Stability against breakup of d d p̄ π⁻

Four point charges move in continuous three-dimensional space, with H = Σ pᵢ²/2mᵢ + Σᵢ<ⱼ qᵢqⱼ/rᵢⱼ and ħ = 1. Particles 1 to 4 are d, d, p̄, π⁻, with charges +1, +1, −1, −1 and masses 17.75, 17.75, 8.88, 1.321 in muon masses, so that energies are in muonic hartree. Only Coulomb forces act, and nothing decays. E is the bottom of the spectrum, at zero total momentum, with identical particles symmetric in space. Labels such as 13 name groups of particles. Is there a bound state, and by how much?

All bounds are rounded outwards (lower ones down, upper ones up), with T and the required −V rounded up. Percentages come from the printed numbers and, except the first trial function's, are rounded down.

By the HVZ theorem the continuum starts at the lowest breakup into two fragments. A trial energy proves binding only against lower bounds on those. A fragment with no attraction counts as 0, and a pair with attraction −g/r and ν = 1/mᵢ + 1/mⱼ has −g²/(2ν). Triples are bounded below by a verified local energy (Barta) or by their pairs. Upper bounds come from Gaussians or from their own breakups. Rounded outwards:
13 (d p̄), 23: g = 1, ν = 1/17.75 + 1/8.88, energy [−2.9595, −2.9594]
14 (d π⁻), 24: g = 1, ν = 1/17.75 + 1/1.321, energy [−0.6148, −0.6147]
123 (d d p̄): [−3.1468, −3.1312], at least 5.8% below its pair 13
124 (d d π⁻): [−0.6861, −0.6844], at least 11% below its pair 14
134 (d p̄ π⁻), 234: [−2.9647, −2.9594], not shown to be below its pair 13

The breakups, up to symmetry, are:
fragments | their charges | energy
13 + 24 | 0, 0 | [−3.5743, −3.5741]
123 + 4 | +1, −1 | [−3.1468, −3.1312]
134 + 2 | −1, +1 | [−2.9647, −2.9594]
124 + 3 | +1, −1 | [−0.6861, −0.6844]
12 + 34 | +2, −2 | 0
The lowest is 13 + 24.

A first trial function is exp(−Σ aᵢⱼrᵢⱼ²), with a₁₃ = a₂₃ = 4.2, a₁₄ = a₂₄ = 0.21 and the rest zero. Its kinetic energy is (3/2)Σaν ≈ (3/2)(2 × 4.2 × 0.1690 + 2 × 0.21 × 0.8133) ≈ 2.64. Each ⟨1/r⟩ is √(8/(πΩ)), where Ω is the pair's resistance in a network of conductances aᵢⱼ: Ω₁₂ = 0.4535, Ω₁₃ = Ω₂₃ = 0.2324, Ω₁₄ = Ω₂₄ = 2.494, Ω₃₄ = 2.500. The potential energy is 2.370 − 2 × 3.310 − 2 × 1.010 + 1.009 ≈ −5.26. The total, about −2.62, is 27% short of −3.5743.

Sums of such Gaussians, symmetrized and with every aᵢⱼ locally optimized as a random search adds terms, under a growing cap on their widths, give in ball arithmetic the upper bounds U. Margins are relative, and rounded down.
Gaussians | U | margin below −3.5743 | seconds
1 | −3.13 | −12.5% | 0.02
3 | −3.54 | −0.960% | 0.09
8 | −3.70 | 3.51% | 0.3
20 | −3.7450 | 4.77% | 0.9
60 | −3.7535 | 5.01% | 2.6
200 | −3.7541 | 5.03% | 13

U first passes −3.5743 with eight Gaussians. The system is bound, by at least 0.179. A separate splitting of H into triples gives E ≥ −4.179, so the binding energy is at most 0.605.

In the last trial state (⟨1/r⟩ is rounded so as to raise the energy, and ⟨r⟩ is uncertified):
pairs | qᵢqⱼ | ⟨1/r⟩ | ⟨r⟩ | ⟨r⟩ of the pair alone
12 | +1 | 2.0067 | 0.635 | –
13, 23 | −1 | 4.1336 | 0.427 | 0.253
14, 24 | −1 | 1.1477 | 1.27 | 1.22
34 | +1 | 1.0480 | 1.32 | –
Its potential energy is thus V ≤ −7.5079, and its kinetic energy is found to be T ≤ 10.195/m₁ + 10.195/m₂ + 17.954/m₃ + 0.77110/m₄. For other masses the same state, best dilated, gives E ≤ −V²/(4T). That proves binding if it's below each breakup whose fragments don't have opposite charges, since a 1/r tail binds any that do. For example:
change | T | E ≤ | those breakups ≥ | verdict
m₁ × 0.8 | 3.8979 | −3.615 | −3.564 (14 + 23) | bound
m₁ × 1.25 | 3.6395 | −3.871 | −3.786 (13 + 24) | bound
m₃ × 0.8 | 4.2598 | −3.308 | −3.152 (13 + 24) | bound
m₃ × 1.25 | 3.3500 | −4.206 | −4.030 (13 + 24) | bound
m₄ × 0.8 | 3.9003 | −3.613 | −3.459 (13 + 24) | bound
m₄ × 1.25 | 3.6376 | −3.874 | −3.715 (13 + 24) | bound
m₁ and m₂ × 0.8 | 4.0415 | −3.486 | −3.337 (13 + 24) | bound
m₁ and m₂ × 1.25 | 3.5246 | −3.998 | −3.795 (13 + 24) | bound
At the original masses it's enough that −V ≥ 7.3265 > √(4 × 3.7544 × 3.5743). The repulsions add up to at most 3.055 and can only raise thresholds, so they could all be 5.9% stronger.

Suppose that only one level of the trial state's symmetry lay below ρ = −3.5743, which isn't proved. With the state's variance of 0.216 and ρ − U ≥ 0.179, Temple's inequality would give E ≥ −3.754107 − 0.216/0.179 ≥ −4.97, no better than −4.179. A further calculation, which weights the residual by the inverse kinetic energy (Lehmann and Goerisch), would give −3.754955. Without the hypothesis, this shows only that some level lies between that value and ρ.